Entropy of a lattice gas with plaquette interactions

Each site of the infinite square lattice is empty (0) or occupied (1). Every 2×2 block has Boltzmann weight 1 with no particle, one particle, three particles or four particles; and is otherwise forbidden. Bound κ = lim Z^(1/N), where Z sums these weights on a rectangle of N sites with free boundaries. The entropy per site is ln κ.

Bounds are rounded outwards (lower ones down, upper ones up). Gaps and percentages come from the printed numbers.

Let λₙ and μₙ be the growth factors of Z per row on an open strip and on a cylinder, with rows of n sites. Building Z column by column instead uses a matrix S that is symmetric, because the weights are mirror symmetric. Rayleigh's principle for S, with half of a strip as trial vector, gives κ^(n−m) ≥ λₙ/λₘ for odd m < n, and tr Sⁿ gives κⁿ ≤ μₙ for even n (Calkin–Wilf).

Each growth factor is the top eigenvalue of a transfer matrix T. Rows equivalent under spatial symmetry or exchanging 0 with 1 form one class. Entry (i, j) sums the weights of all rows of class j that can follow one of class i. Rows that are forbidden, or that nothing can follow, are left out.

Strip of 1, on 0 alone: λ₁ = 2.
Strip of 2, on 00, 01: T = [1 2; 2 0], so λ₂ = (1 + √17)/2 ≈ 2.5616. Closing it changes nothing, so μ₂ = λ₂.
Strip of 3, on 000, 001, 010: T = [1 2 2; 1 2 0; 2 0 0] has the characteristic factor x³ − 3x² − 4x + 8, so λ₃ ≈ 3.4893.
Cylinder of 3, on 000, 001: T = [1 3; 1 0], so μ₃ = (1 + √13)/2 ≈ 2.3028.
Strip of 4, on 0000, 0001, 0010, 0011, 0101, 0110: T = [1 2 2 0 2 1; 1 1 2 1 0 0; 1 2 0 0 0 0; 0 2 0 0 0 2; 2 0 0 0 0 0; 1 0 0 2 0 0] maps (35, 24, 18, 17, 15, 15) to (164, 112, 83, 78, 70, 69), so 78/17 ≤ λ₄ ≤ 164/35. Numerically, λ₄ ≈ 4.6536.
Cylinder of 4, on 0000, 0001, 0011, 0101: T = [1 4 0 2; 1 2 0 0; 0 0 2 0; 2 0 0 0], so μ₄ = 4.
Strip of 5, on 00000, 00001, 00010, 00011, 00100, 00101, 00110, 01001, 01010, 01110: T = [1 2 2 0 1 2 0 2 2 1; 1 1 1 1 1 2 1 0 0 0; 1 1 2 1 0 0 0 0 0 0; 0 1 1 1 0 0 1 2 0 1; 1 2 0 0 0 0 0 0 0 2; 1 2 0 0 0 0 0 0 0 0; 0 1 0 1 0 0 2 0 0 0; 1 0 0 2 0 0 0 0 0 0; 2 0 0 0 0 0 0 0 0 0; 1 0 0 2 2 0 0 0 0 0] maps (38, 25, 19, 18, 20, 14, 10, 12, 12, 18) to (240, 158, 119, 114, 124, 88, 63, 74, 76, 114), so 74/12 ≤ λ₅ ≤ 114/18. Numerically, λ₅ ≈ 6.2959.
Cylinder of 6, on 000000, 000001, 000011, 000101, 000111, 001001, 001011, 010101: T = [1 6 0 6 0 3 0 2; 1 3 0 2 1 0 0 0; 0 0 3 0 0 0 2 0; 1 2 0 0 0 0 0 0; 0 2 0 0 2 2 0 0; 1 0 0 0 2 0 0 0; 0 0 2 0 0 0 0 0; 2 0 0 0 0 0 0 0] has the characteristic factor x⁶ − 6x⁵ − 18x⁴ + 77x³ + 60x² − 144x − 64, so μ₆ ≈ 6.8728.

Each eigenvalue lies between a Rayleigh quotient and the largest ratio (Tv)ᵢ/vᵢ of a positive vector (Collatz–Wielandt), and what follows uses those enclosures unrounded, or the exact values. The table skips some odd n, takes the best m, and gives the least gap so far in ln κ over the entropy, Δ ≈ 0.306 per site.
n | m | κ ≥ | κ ≤ | gap/Δ | time
2 | 1 | 1.2807 | 1.6005 | 73% | <0.01 s
3 | 1 | 1.3208 | – | 63% | <0.01 s
4 | 3 | 1.3336 | 1.4143 | 19% | <0.01 s
5 | 3 | 1.3432 | – | 17% | <0.01 s
6 | 5 | 1.3471 | 1.3789 | 7.6% | <0.01 s
8 | 7 | 1.3516 | 1.3682 | 4.0% | <0.01 s
10 | 9 | 1.3535 | 1.3638 | 2.5% | 0.01 s
12 | 11 | 1.3545 | 1.3616 | 1.7% | 0.03 s
14 | 13 | 1.3551 | 1.3604 | 1.3% | 0.2 s
16 | 15 | 1.3556 | 1.3596 | 0.96% | 0.9 s

Parity matters here: λ₃/λ₂ = 1.3622 exceeds κ and μ₃^(1/3) = 1.321 is below κ.

Altogether 0.3042 ≤ ln κ ≤ 0.3072. Averaging each interaction independently, like Pauling, gives κ ≈ 2 × 5/8 = 1.2500, whose logarithm lies 26% of Δ below the lower bound.